The best shape of cluster for the extended Hubbard model on the square lattice of columnar dimers at n = 1

Spin-½ electrons move on an infinite two-dimensional lattice with sites A and B in each cell. Each cell's bonds, with the far end's cell offset in brackets, are of three types:
  α (dimers): A–B, with t = 1, V = −0.5
  β (between dimers): B–A(1,0), with t = 0.7, V = −0.35
  γ (between dimers): A–A(0,1), B–B(0,1), with t = 0.7, V = −0.35
Each site has four bonds.

  H = Σ_bonds [−t T_ij + V q_i q_j] + Σ_sites (U/2) q_i²,

with T_ij = Σ_σ (c†_iσ c_jσ + h.c.) and q_i = n_i − 1. Here U = 4. There is n = 1 electron per site, and e is the ground-state energy per site.

Which of these clusters of seven sites gives the highest lower bound on e? Sites are named by position, so B10 is site B of cell (1,0).
  (a) A00 B00 B01 B02 B03 B04 A14
  (b) A00 B00 B01 B03 A11 A12 A13
  (c) A02 B02 B10 B11 A12 B12 A13
  (d) A00 B00 B01 A10 B10 B11 A20
  (e) A01 B01 A02 A10 A11 B11 A12
  (f) A00 B00 B01 A02 B02 A11 B11
  (g) A00 B00 A01 B01 A10 B10 A11
  (h) A00 B00 A01 B01 A02 B02 A10
  (i) A00 B00 A01 B01 A02 B02 A11

Bounds are rounded outwards (lower ones down, upper ones up), and a tiny safety margin can shift even round values. Gaps come from the printed numbers.

Averaging a ground state over the lattice's symmetries keeps its energy and gives equivalent terms equal means. All sites are equivalent. So if a cluster operator h has the same total coefficient, for each type of term, as one cell of H, then 2e = ⟨h⟩, which is at least the lowest level λ of h over all sectors of particle number and Sᶻ. Particle–hole symmetry makes a chemical potential unnecessary. A cluster's means refer to the lowest state of h, or to a mixture if there are several. A cell has one α bond, one β bond and two γ bonds, so with the sites numbered as listed, equal weights are:
cluster | bonds | shape | weight of a bond (α, β, γ) | of a site
(a) | α 12, β 67, γ 23 34 45 56 | path | 1, 1, 1/2 | 2/7
(b) | α 12, β 35 47, γ 23 56 67 | path | 1, 1/2, 2/3 | 2/7
(c) | α 12 56, β 25, γ 34 46 57 | tree | 1/2, 1, 2/3 | 2/7
(d) | α 12 45, β 24 57, γ 23 56 | tree | 1/2, 1/2, 1 | 2/7
(e) | α 12 56, β 25, γ 13 45 57 | tree | 1/2, 1, 2/3 | 2/7
(f) | α 12 45 67, β 36, γ 23 35 | tree | 1/3, 1, 1 | 2/7
(g) | α 12 34 56, β 25 47, γ 13 24 57 | two 4-rings, one dangling site | 1/3, 1/2, 2/3 | 2/7
(h) | α 12 34 56, β 27, γ 13 24 35 46 | two 4-rings, one dangling site | 1/3, 1, 1/2 | 2/7
(i) | α 12 34 56, β 47, γ 13 24 35 46 | two 4-rings, one dangling site | 1/3, 1, 1/2 | 2/7

Upper bounds come from trial states. Uncorrelated sites, filled at random so as to minimize just the on-site terms, have energy 0. A Hartree–Fock state in a doubled cell (local spins up to 0.40, hardly any net spin) gives e ≤ −0.4964. Separate strips holding 7/8 of the bonds, in matrix-product states of bond dimension 120, give e ≤ −0.5134. A gap is the distance from a lower bound to −0.5134, relative to the energy 0.5134 gained over the uncorrelated sites.

N lists the particle numbers in one optimal mixture, with uncertified probabilities.
cluster | equal weights | optimized weights | gap | N | seconds
(a) | −1.4049 | −1.2814 | 150% | 7 | 1
(b) | −1.3015 | −1.1935 | 132% | 6 (0.08), 7 (0.84), 8 (0.08) | 1
(c) | −1.1516 | −0.9850 | 92% | 6 (0.034), 7 (0.932), 8 (0.034) | 2
(d) | −1.1447 | −1.0135 | 97% | 6 (0.15), 7 (0.72), 8 (0.13) | 1
(e) | −1.0487 | −0.8134 | 58% | 5 (0.007), 6 (0.050), 7 (0.890), 8 (0.048), 9 (0.005) | 2
(f) | −1.1212 | −1.0372 | 102% | 7 | 0.6
(g) | −0.8796 | −0.7990 | 56% | 6 (0.06), 7 (0.88), 8 (0.06) | 1
(h) | −0.9746 | −0.8545 | 66% | 5 (0.01), 6 (0.01), 7 (0.96), 8 (0.01), 9 (0.01) | 1
(i) | −0.9668 | −0.7776 | 51% | 7 | 0.9

Cluster (i) is best after optimization, while with equal weights (g) is best. Reweighting helps (e) most, by 0.2353.

The weights of (a) round to
  h = −T_12 − 0.7 T_67 − 0.71 T_23 − 0.09 T_34 − 0.09 T_45 − 0.51 T_56 + 0.45 q_1² + 1.7 q_2² + 0.19 q_3² + 0.15 q_5² + 1.2 q_6² + 0.31 q_7² − 0.5 q_1 q_2 − 0.35 q_6 q_7 − 0.26 q_2 q_3 − 0.13 q_3 q_4 − 0.14 q_4 q_5 − 0.17 q_5 q_6.
With 0, 1, 2, … electrons the lowest levels are about 2.45, 0.70, −0.55, −1.64, −2.40, −2.48, −2.539, −2.563, −2.539, −2.48, −2.40, −1.64, −0.55, 0.70, 2.45. The proved minimum gives e ≥ −2.5628/2 = −1.2814.

The weights of (g) round to
  h = −0.45 T_12 − 0.42 T_34 − 0.13 T_56 − 0.4 T_25 − 0.3 T_47 − 0.35 T_13 − 0.79 T_24 − 0.26 T_57 + 0.34 q_1² + 1.33 q_2² + 0.25 q_3² + 1.17 q_4² + 0.7 q_5² − 0.01 q_6² + 0.22 q_7² − 0.22 q_1 q_2 − 0.29 q_3 q_4 + 0.01 q_5 q_6 − 0.16 q_2 q_5 − 0.19 q_4 q_7 − 0.43 q_1 q_3 − 0.31 q_2 q_4 + 0.04 q_5 q_7.
The levels are about 2.45, 0.87, −0.37, −0.98, −1.29, −1.39, −1.596, −1.598, −1.596, −1.39, −1.29, −0.98, −0.37, 0.87, 2.45. The proved minimum gives e ≥ −1.5982/2 = −0.7991. A separate certificate, not shown, has less rounded coefficients, and its own minimum over all particle numbers gives −0.7990.

For (i), h is the sum over rows of the coefficient times the average of the operators.
operators | equal share | mean at equal shares (uncertified) | optimized coefficient, rounded
T_ij on α bonds, total −1:
  T_12, T_56 | 2/3 | 1.10 | −0.19
  T_34 | 1/3 | 0.38 | −0.81
T_ij on γ bonds, total −1.4:
  T_13, T_35 | 1/2 | 0.93 | −0.25
  T_24, T_46 | 1/2 | 0.52 | −1.15
q_i², total 4:
  q_1², q_5² | 2/7 | 0.22 | 0.12
  q_2², q_6² | 2/7 | 0.17 | 0.33
  q_3² | 1/7 | 0.22 | 0.5
  q_4² | 1/7 | 0.32 | 2.8
  q_7² | 1/7 | 0.28 | 0.25
q_i q_j on α bonds, total −0.5:
  q_1 q_2, q_5 q_6 | 2/3 | −0.10 | −0.21
  q_3 q_4 | 1/3 | −0.01 | −0.29
q_i q_j on γ bonds, total −0.7:
  q_1 q_3, q_3 q_5 | 1/2 | −0.08 | −0.22
  q_2 q_4, q_4 q_6 | 1/2 | −0.03 | −0.48
The terms that leave no choice add −0.7 T_47 − 0.35 q_4 q_7.
The levels are about 2.45, 0.04, −1.03, −1.22, −1.31, −1.41, −1.49, −1.555, −1.49, −1.41, −1.31, −1.22, −1.03, 0.04, 2.45. The proved minimum gives e ≥ −1.5551/2 ≥ −0.7776. Equal weights let ⟨T_12⟩ exceed ⟨T_34⟩ by 0.72, and the optimum brings both to about 0.88.

The gap 0.2642 of (i) splits among the terms of H by the difference of their uncertified means:
term | coefficient per site | mean in the bound | in the best trial state | part of the gap
T_ij on α bonds | −0.5 | 0.879 | 0.960 | −0.041
T_ij on β bonds | −0.35 | 0.977 | 0.461 | 0.181
T_ij on γ bonds | −0.7 | 0.741 | 0.329 | 0.288
q_i² | 2 | 0.239 | 0.164 | −0.150
q_i q_j on α bonds | −0.25 | −0.064 | −0.078 | 0.004
q_i q_j on β bonds | −0.175 | −0.072 | −0.024 | −0.008
q_i q_j on γ bonds | −0.35 | −0.044 | −0.016 | −0.010

Two shapes can share H, each adding its own λ. Pairing (i) with (g) gives −0.7735, and pairing it with (a), (b), (c), (d), (e), (f) or (h) gains nothing at this precision.

Result: −0.7735 ≤ e ≤ −0.5134, a gap of 51%. The lower bound comes from pairing (i) with (g), by a separate certificate that is not shown. The best mean-field energy found, −0.4964, is too high by 0.0170 to 0.2771.

With U and V set to zero, the optimized bounds become (a) −2.1970, (b) −2.1082, (c) −1.8286, (d) −1.8465, (e) −1.5717, (f) −1.9241, (g) −1.5573, (h) −1.6695 and (i) −1.5590, so now (g) is best.